A strict-correlation bound on the ground state of three electrons hopping on 9 sites in a row

A finite lattice model has three spin-½ electrons, at most two per site. The sites are at A 0, B 1, C 2, D 3, E 4, F 5, G 6, H 7, J 8. The screened pair energy 200 exp(−r/3)/r is rounded to w = 143, 51, 25, 13, 8, 5, 3, 2 at distances r = 1, 2, 3, 4, 5, 6, 7, 8. A pair on one site has w = 210. An attraction −w to J (−210 on the site itself) gives the rounded site energies v = A −2, B −3, C −5, D −8, E −13, F −25, G −51, H −143, J −210. With n_i counting the particles on site i, the Hamiltonian is Ĥ = T + Σ v_i n_i + W, where W is the total repulsion and T hops with amplitude −t = −15 along the bonds AB, BC, CD, DE, EF, FG, GH, HJ. E₀ is its lowest eigenvalue.

Bounds are rounded outwards (lower ones down, upper ones up). Gaps come from the printed numbers.

The pair energies are
    A   B   C   D   E   F   G   H   J
A 210 143  51  25  13   8   5   3   2
B     210 143  51  25  13   8   5   3
C         210 143  51  25  13   8   5
D             210 143  51  25  13   8
E                 210 143  51  25  13
F                     210 143  51  25
G                         210 143  51
H                             210 143
J                                 210

Upper bounds. Without hopping, the best configuration (list of occupied sites) is AJJ, with repulsion 2 + 2 + 210 = 214 and site energy −422, so E₀ ≤ −208. A trial vector from diagonalizing 324 states of least |S_z| gives E₀ ≤ −257.33, with ⟨n⟩ = A 0.21, B 0.41, C 0.28, D 0.09, E 0.02, F 0.04, G 0.17, H 0.49, J 1.29. Gaps are relative to the 49.33 that hopping gains.

Lower bounds. For any potential u, Ĥ = (T + Σ (v_i + u_i) n_i) + (W − Σ u_i n_i). The first part describes free fermions, and is at least the sum of its lowest filled levels, which are rounded down here. The second is classical, and is at least its minimum over the 156 configurations.
1. Take u = 0. The filled levels sum to −2·213.27 − 142.21 = −568.75. The classical minimum is 28, at AEJ. So E₀ ≥ −540.75 (gap 575%).
2. Take u = −v, which leaves bare hopping. The filled levels sum to −2·28.54 − 24.28 = −81.36. The classical minimum is 214 − 422 = −208, at AJJ. So E₀ ≥ −289.36 (gap 65%).
3. Take the mean field of the trial occupations, Σ_{j≠i} w_ij ⟨n_j⟩ + 105⟨n_i⟩, rounded and shifted: u = (17, 40, 40, 15, 0, 21, 85, 183, 133). The filled levels sum to −2·78.93 − 29.91 = −187.77. The classical minimum is 151 − 356 = −205, at BHJ. So E₀ ≥ −392.77 (gap 275%).
4. Maximize over u, which is Kohn–Sham theory with the strictly correlated functional, and round: u = (0, 4, 9, 17, 28, 35, 58, 147, 197). The filled levels sum to −2·24.77 − 22.69 = −72.23. The classical minimum is 28 − 225 = −197, at AEJ (tied with AFJ, AGJ, BGJ, BHJ, CHJ and DHJ). So E₀ ≥ −269.23 (gap 24%).

Before u is rounded, mixtures of the free ground states and of the classical minima share one density, A 0.20, B 0.39, C 0.29, D 0.12, E 0.05, F 0.08, G 0.25, H 0.62, J 1.00 (uncertified). The determinant of the filled levels is itself a trial state, with energy at most −225.1. The gap of 11.90 has two sources: the trial vector lies 5.47 above step 4's sum of levels and 6.43 above its classical minimum. Eight of the vector's likeliest configurations are
configuration | repulsion W | Σu | W − Σu above its minimum | probability
BHJ | 5 + 3 + 143 = 151 | 348 | 0 | 0.190
CHJ | 8 + 5 + 143 = 156 | 353 | 0 | 0.134
BJJ | 3 + 3 + 210 = 216 | 398 | 15 | 0.118
AHJ | 3 + 2 + 143 = 148 | 344 | 1 | 0.095
CJJ | 5 + 5 + 210 = 220 | 403 | 14 | 0.090
BGJ | 8 + 3 + 51 = 62 | 259 | 0 | 0.075
AJJ | 2 + 2 + 210 = 214 | 394 | 17 | 0.056
CGJ | 13 + 5 + 51 = 69 | 264 | 2 | 0.045

Changing the hopping, with u optimized anew and each gap relative to that hopping's gain:
t | E₀ ≥, with u = 0 | E₀ ≥, best u | E₀ ≤ | gap
3 | −535.3 | −217.30 | −215.40 | 26%
8 | −536.7 | −238.32 | −232.05 | 26%
15 | −540.8 | −269.23 | −257.33 | 24%
30 | −557.4 | −337.11 | −315.42 | 20%
80 | −690.6 | −568.89 | −531.58 | 12%
300 | −1763.3 | −1711.24 | −1630.24 | 5.7%